Li₂⁵⁺ along a magnetic field of 4.7e9 T

Nuclei of charges 3 and 3 are fixed on the z axis at −0.1 and 0.1, at distances r₁ and r₂ from the electron. In atomic units the nonrelativistic electron has H = ½(p + A)² − 10000 − 3/r₁ − 3/r₂, with A = 10000(−y, x, 0), so B = 20000, and the lowest Landau level is at 0. In the 3D continuum, enclose E, the lowest level with L_z = −2.

Bounds, including those on constants and percentages, are rounded outwards (lower ones down, upper ones up), as are the least and greatest depths. Gaps and percentages come from the printed numbers.

A share 0.012 of p²/2 holds the united charge's level n = 3 at −2/0.012, and lowers the Landau level by 30000(1 − √0.988) ≈ 181, so E ≥ −348.

The Landau level n costs 20000n. Let Vₙ(z) be the attraction's element between levels 0 and n. A unit charge at the origin has V₀ = 100·[(3 − 4ζ² + 4ζ⁴)g + 6ζ − 4ζ³]/8, with ζ = 100·|z| and g = √π exp(ζ²) erfc ζ. That peaks at (3/8)√(10000π) ≤ 66.5, where (Vₙ/V₀)² = 1/12, 3/128 and 5/512 for n = 1, 2, 3, and falls as 1/|z| − 0.00015/|z|³. On n ≥ 1, a computed matrix norm gives 1/r ≤ 0.53n√B, so the attraction uses at most 6·0.53/√20000 ≤ 0.023 of those levels' cost. Completing the square on them puts E between the lowest levels of the 1D wells V₀ (of all the nuclei) and
  W = V₀ + Y/0.977,  Y = Σ Vₙχₙ over all n ≥ 1.
Freezing z gives χₙ = Vₙ/(20000n), and Schur's test allows the smoothed χₙ = (20000n + ½p_z²)⁻¹Vₙ. The table's Y is summed from unrounded Vₙ.
z | axial attraction | V₀ | V₁ | V₂ | frozen Y | smoothed Y
0 | 60.0 | 59.1 | 0.490 | 0.0098 | 1.2e-5 | 1.2e-5
0.1 | ∞ | 214 | 57.6 | 31 | 0.20 | 0.16
0.105 | 615 | 200 | 47.0 | 22 | 0.13 | 0.11
0.11 | 314 | 174 | 31.2 | 12 | 0.053 | 0.054
0.12 | 164 | 129 | 12.8 | 2.9 | 0.0084 | 0.0099
0.14 | 87.5 | 81.5 | 2.97 | 0.29 | 4.4e-4 | 5.1e-4
0.2 | 40.0 | 39.5 | 0.255 | 0.0049 | 3.2e-6 | 3.3e-6
0.5 | 12.5 | 12.5 | 0.00525 | 6.0e-6 | 1.4e-9 | 1.4e-9

The nodes of u″ = −q²u, q² = 2(depth + ε), count the levels below ε. Take ε = −99.8 with the frozen W's greatest depth in each step, and ε = −70.8 with V₀'s least. Start from u′(0) = 0, by symmetry, and carry q and u′/u unrounded.
z | greatest | q | final u′/u | least | q | final u′/u
0 to 0.04 | 69.5 | 7.78i | 2.35 | 59.1 | 4.84i | 0.924
0.04 to 0.06 | 87.9 | 4.88i | 2.70 | 69.3 | 1.73i | 0.967
0.06 to 0.076 | 120 | 6.36 | 1.96 | 87.6 | 5.80 | 0.421
0.076 to 0.086 | 157 | 10.7 | 0.799 | 119 | 9.82 | −0.544
0.086 to 0.095 | 202 | 14.3 | −1.04 | 156 | 13.1 | −2.09
0.095 to 0.107 | 215 | 15.2 | −3.89 | 190 | 15.4 | −5.12
0.107 to 0.116 | 191 | 13.5 | −5.74 | 145 | 12.2 | −6.77
0.116 to 0.13 | 146 | 9.61 | −7.66 | 100 | 7.64 | −8.39
0.13 to 0.15 | 101 | 1.55 | −9.10 | 68.6 | 2.10i | −9.98
0.15 to 0.18 | 68.8 | 7.87i | −9.94 | 47.3 | 6.86i | −12.2
Beyond 0.18 the depths 47.5 and 0 add a node if u′/u < −10.2 and −11.9. With 0 and 1 nodes in z > 0, −99.8 ≤ E ≤ −70.8.

With fine steps, and χ₁ to χ_N smoothed and used in the trial f(z)(|0⟩ + Σχₙ|n⟩):
N | lower | upper | gap/binding | seconds
0 | −85.261 | −85.235 | 0.030% | 0.6
1 | −85.2591 | −85.2511 | 0.0094% | 0.6
3 | −85.2589 | −85.2531 | 0.0068% | 0.5
10 | −85.2589 | −85.2534 | 0.0065% | 0.6
40 | −85.2589 | −85.2534 | 0.0065% | 0.6
Relative gaps use the electron's binding energy at the best upper bound, 85.2534, or about 2320 eV. The adiabatic approximation, which keeps V₀ alone, has its level between −85.2398 and −85.2351. So the fine steps account for a gap of at most 0.0056%, and that approximation misses between 0.015% and 0.028% of the binding. The binding energy is overstated 4.1 times by the shared kinetic energy.

The adiabatic state has ⟨V₀⟩ ≈ 99.7 and √⟨z²⟩ ≈ 0.111 (uncertified), and rms distance from the axis √(6/20000) ≈ 0.0173.

At spacing R the nuclei repel with 9/R:
R | E from | to | total from | to
0.05 | −129.340 | −129.331 | 50.660 | 50.669
0.1 | −110.157 | −110.149 | −20.157 | −20.149
0.15 | −95.588 | −95.581 | −35.588 | −35.581
0.2 | −85.259 | −85.253 | −40.259 | −40.253
0.3 | −72.713 | −72.708 | −42.713 | −42.708
0.4 | −66.264 | −66.259 | −43.764 | −43.759
0.8 | −59.343 | −59.338 | −48.093 | −48.088
These points don't bracket a minimum. A lone Li²⁺ with L_z = −2 has its lowest level between −55.474 and −55.469, below every total here.